Charge transfer with four strictly correlated electrons on 11 sites of a triangular lattice

A finite lattice model has four electrons, at most one per site. Along two unit vectors at 60°, the sites are A (1,0), B (0,1), C (1,1), D (6,0), E (4,1), F (5,1), G (4,2), H (5,2), J (6,2), K (3,3), L (4,3):

   A         D
  B C     E F
           G H J
          K L

The Coulomb pair energy 36/r is rounded to w = 36, 21, 18, 14, 12, 10, 10, 9, 8, 8, 7, 7, 7, 6, 6, 5 at squared distances r² = 1, 3, 4, 7, 9, 12, 13, 16, 19, 21, 25, 27, 28, 31, 39, 43. For 0 ≤ x ≤ 0.7 the mean occupations are ρ = A 0.4, B 0.5, C 0.7 − x, D 0.2, E 0.1, F x, G 0.3, H 0.5, J 0.5, K 0.3, L 0.5. A plan is a mixture of configurations (lists of occupied sites) with these means, and V(x) is the least mean repulsion of any plan.

The pair energies are
   B  C D  E  F  G  H  J  K  L
A 36 36 7 10  8  8  7  6  8  7
B    36 6  9  7  8  6  5  8  7
C       8 12  9 10  8  6 10  8
D         21 36 18 21 18 12 14
E            36 36 21 14 21 18
F               36 36 21 18 21
G                  36 18 36 36
H                     36 21 36
J                        14 21
K                           36

Lower bounds. For a potential u on the sites, let c be the least of repulsion minus summed u over the 330 configurations. Averaging over a plan gives V(x) ≥ c + Σ u_i ρ_i(x), a line of slope u_F − u_C. Each u below is optimal at the stated x, and a configuration that attains c is in brackets.
1. At x = 0, u = (12, 11, 15, 0, 6, 14, 27, 29, 11, 15, 27) has c = 86 − 67 = 19 (ABHK) and Σuρ = 67.5 − x, so V ≥ 86.5 − x.
2. At x = 0.7, u = (2, 0, 4, 31, 46, 56, 68, 66, 41, 44, 55) has c = 97 − 167 = −70 (ADGH) and Σuρ = 129 + 52x, so V ≥ 59 + 52x.
3. Lines 1 and 2 cross at x ≈ 0.52, where u = (6, 4, 8, 0, 12, 22, 34, 29, 6, 13, 22) has c = 101 − 73 = 28 (ABGH) and Σuρ = 53.8 + 14x, so V ≥ 81.8 + 14x.
4. Lines 1 and 3 cross at x ≈ 0.31, where u = (12, 10, 14, 0, 12, 20, 32, 31, 10, 17, 26) has c = 101 − 85 = 16 (ABGH) and Σuρ = 69 + 6x, so V ≥ 85 + 6x.
5. Lines 1 and 4 cross at x ≈ 0.21, where u = (12, 11, 15, 0, 9, 17, 30, 32, 11, 15, 27) has c = 101 − 85 = 16 (ABGH) and Σuρ = 70.2 + 2x, so V ≥ 86.2 + 2x.

Upper bounds. At both ends, and wherever the highest line changes, a plan attains it:
x = 0: 0.2 ACGJ + 0.2 BCHL + 0.2 BDHK + 0.1 ACHK + 0.1 ACJL + 0.1 BEJL + 0.1 CGJL costs 0.2·84 + 0.2·101 + 0.2·74 + 0.1·90 + 0.1·84 + 0.1·74 + 0.1·99 = 86.5.
Lines 1 and 5, x = 0.3/3 = 0.1: 0.2 ACGJ + 0.2 BCHL + 0.2 BDHK + 0.1 ACHK + 0.1 AGJL + 0.1 BEJL + 0.1 CFJL costs 0.2·84 + 0.2·101 + 0.2·74 + 0.1·90 + 0.1·96 + 0.1·74 + 0.1·86 = 86.4.
Lines 5 and 4, x = 1.2/4 = 0.3: 0.2 ACGH + 0.2 BDHK + 0.2 BFJL + 0.1 ACHK + 0.1 AGJL + 0.1 BEJL + 0.1 CFJL costs 0.2·105 + 0.2·74 + 0.2·82 + 0.1·90 + 0.1·96 + 0.1·74 + 0.1·86 = 86.8.
Lines 4 and 3, x = 3.2/8 = 0.4: 0.3 BFJL + 0.2 ACGH + 0.1 ADHK + 0.1 AGJL + 0.1 BDHK + 0.1 BEHK + 0.1 CFJL costs 0.3·82 + 0.2·105 + 0.1·76 + 0.1·96 + 0.1·74 + 0.1·86 + 0.1·86 = 87.4.
Lines 3 and 2, x = 22.8/38 = 0.6: 0.3 BFJL + 0.2 AFHK + 0.1 ADGH + 0.1 AGJL + 0.1 BDGH + 0.1 BEHK + 0.1 CFJL costs 0.3·82 + 0.2·98 + 0.1·97 + 0.1·96 + 0.1·95 + 0.1·86 + 0.1·86 = 90.2.
x = 0.7: 0.3 AFHK + 0.3 BFJL + 0.1 AEHL + 0.1 BDGH + 0.1 BFGJ + 0.1 DGJL costs 0.3·98 + 0.3·82 + 0.1·99 + 0.1·95 + 0.1·95 + 0.1·125 = 95.4.
Mixing neighbouring plans attains it in between, so V is exact throughout. Its greatest sag below its end-to-end chord is 4.19, and relative to that the largest gap was 74% with 2 lines, 17% with 3 and 8.2% with 4.

At a kink two potentials are optimal, so their difference stops a combination of counts n from fluctuating:
x | slope | in every optimal plan
0.1 | −1 → 2 | n(EFGH) = 1
0.3 | 2 → 6 | 4n(EF) + 3n(GK) + n(AD) = 4, and also n(ADEF) = 1
0.4 | 6 → 14 | 4n(FG) + 3n(DE) + 2n(H) + n(JKL) = 6, and also n(DEFG) = 1
0.6 | 14 → 52 | 41n(H) + 39n(J) + 38n(EFG) + 37n(L) + 35n(DK) = 114, and also n(ABC) = 1
For any bias b between 14 and 52, V(x) − bx is least at x = 0.6.